Anisotropic four-photon Rabi model with a Kerr term: lowest level of a sector

A doublet (σz = ±1, σ₊ = σ₋† = |↑⟩⟨↓|) couples to an untruncated oscillator a. In units of a's quantum,
H = a†a + σz + 0.2a†²a² + 0.03(a⁴σ₊ + a†⁴σ₋) + 0.1(a†⁴σ₊ + a⁴σ₋).
Enclose the lowest energy E among the states that H connects to |0,↓⟩ (no quanta).

Bounds are rounded outwards (lower ones down, upper ones up). Gaps, misses and percentage errors come from the printed numbers.

a⁴σ₊ annihilates |0,↓⟩, and a†⁴σ₊ and a†⁴σ₋ alternately generate |0,↓⟩, |4,↑⟩, |8,↓⟩, |12,↑⟩, |16,↓⟩, …. In this chain d(n) = ⟨n|H|n⟩ and β(n) = ⟨n−1|H|n⟩², counting sites from 0.
|8j,↓⟩: d(2j) = 8j − 1 + 0.2(8j)(8j−1) = 12.8j² + 6.4j − 1, β(2j) = 0.0009(8j)(8j−1)(8j−2)(8j−3).
|8j+4,↑⟩: d(2j+1) = (8j+4) + 1 + 0.2(8j+4)(8j+3) = 12.8j² + 19.2j + 7.4, β(2j+1) = 0.01(8j+4)(8j+3)(8j+2)(8j+1).
Thus d = −1, 7.4, 18.2, 39.4, 63, 97, 133.4, 180.2, … and β = 0, 0.24, 1.512, 118.8, 39.312, 1162.8, 229.5216, 4914, ….

For any weight q > 0, a link can lower the energy by at most qψ(n)² + (β/q)ψ(n−1)², by a completed square. So H ≥ diag R, with R(n) = d(n) − q(n) − β(n+1)/q(n+1) and q(0) = 0. The weights q(2j) = 0.1(8j)(8j−1) and q(2j+1) = 0.16(8j+4)(8j+3) give
R(2j) = 12.8j² + 6.4j − 1 − 0.1(8j)(8j−1) − 0.0625(8j+2)(8j+1) = 2.4j² + 5.7j − 1.125,
R(2j+1) = 12.8j² + 19.2j + 7.4 − 0.16(8j+4)(8j+3) − 0.009(8j+6)(8j+5) = 1.984j² + 9.448j + 5.21.
So R = −1.125, 5.21, 6.975, 16.642, 19.875, … and E ≥ R(0) = −1.125.

Now keep sites 0 to 3 exact. For the tail, q(2j) = 0.125(8j)(8j−1) and q(2j+1) = 0.16(8j+4)(8j+3) give
R(2j) = 12.8j² + 6.4j − 1 − 0.125(8j)(8j−1) − 0.0625(8j+2)(8j+1) = 0.8j² + 5.9j − 1.125,
R(2j+1) = 12.8j² + 19.2j + 7.4 − 0.16(8j+4)(8j+3) − 0.0072(8j+6)(8j+5) = 2.0992j² + 9.6064j + 5.264.
Beyond site 3, R(n) ≥ R(4) = 13.875 ≥ x = −1.0289, so there the pivots of H − x, eliminated inwards by p(n) = d(n) − x − β(n+1)/p(n+1), are at least q(n). From q(4) = 30, rounding down:
p(3): 40.4289 − 39.312/30 → 39.1185
p(2): 19.2289 − 118.8/39.1185 → 16.1919
p(1): 8.4289 − 1.512/16.1919 → 8.3355
p(0): 0.0289 − 0.24/8.3355 → 0.0001
All are positive, so E ≥ −1.0289. The state ψ = (200, −12, 1) has Σψ² = 40145 and Σdψ² = −40000 + 1065.6 + 18.2 = −38916.2, and the links subtract 2(2400√0.24 + 12√1.512) ≥ 2381, so ⟨H⟩ ≤ (−38916.2 − 2381)/40145 ≤ −1.0287.

The coupling lowers the level by S = d(0) − E ≈ 0.0288. Each row is a separate certificate, whose pivots keep more digits than the worked ones.
last site kept | lower (pivots) | upper (chain cut there) | gap/S | time
1 | −1.02923 | −1.02847 | 0.026 | 7 ms
2 | −1.02886 | −1.02874 | 0.0042 | 6 ms
3 | −1.0287929 | −1.0287908 | 7.3e-5 | 6 ms
4 | −1.02879216 | −1.02879176 | 1.4e-5 | 6 ms
5 | −1.0287919812 | −1.0287919721 | 3.2e-7 | 5 ms

The bound −1.125 misses by 334% of S, of which 23% is ⟨R⟩ − R(0) and 77% the dropped squares. Uncertified, ⟨a†a⟩ ≈ 0.0139 and ⟨σz⟩ ≈ −0.993.

Second-order perturbation theory about site 0 gives −1 − 0.24/8.4 ≈ −1.028571, which is too high by 0.77% of S. Fourth order adds (0.24/8.4²)(0.24/8.4 − 1.512/19.2) ≈ −0.000171, and the sum, −1.028742, is too high by 0.17% of S. Without the odd links (rotating-wave approximation) the lowest level is the unpaired |0,↓⟩, at −1, which is too high by 100% of S.

With the couplings scaled by λ, new round weights, and the miss and S taken from each row's upper bound:
λ | bound from the least R | E | its miss/S
0.25 | −1.01000 | [−1.00179, −1.00178] | 462%
0.5 | −1.04000 | [−1.00716, −1.00715] | 459%
1.5 | −1.3000 | [−1.0660, −1.0659] | 355%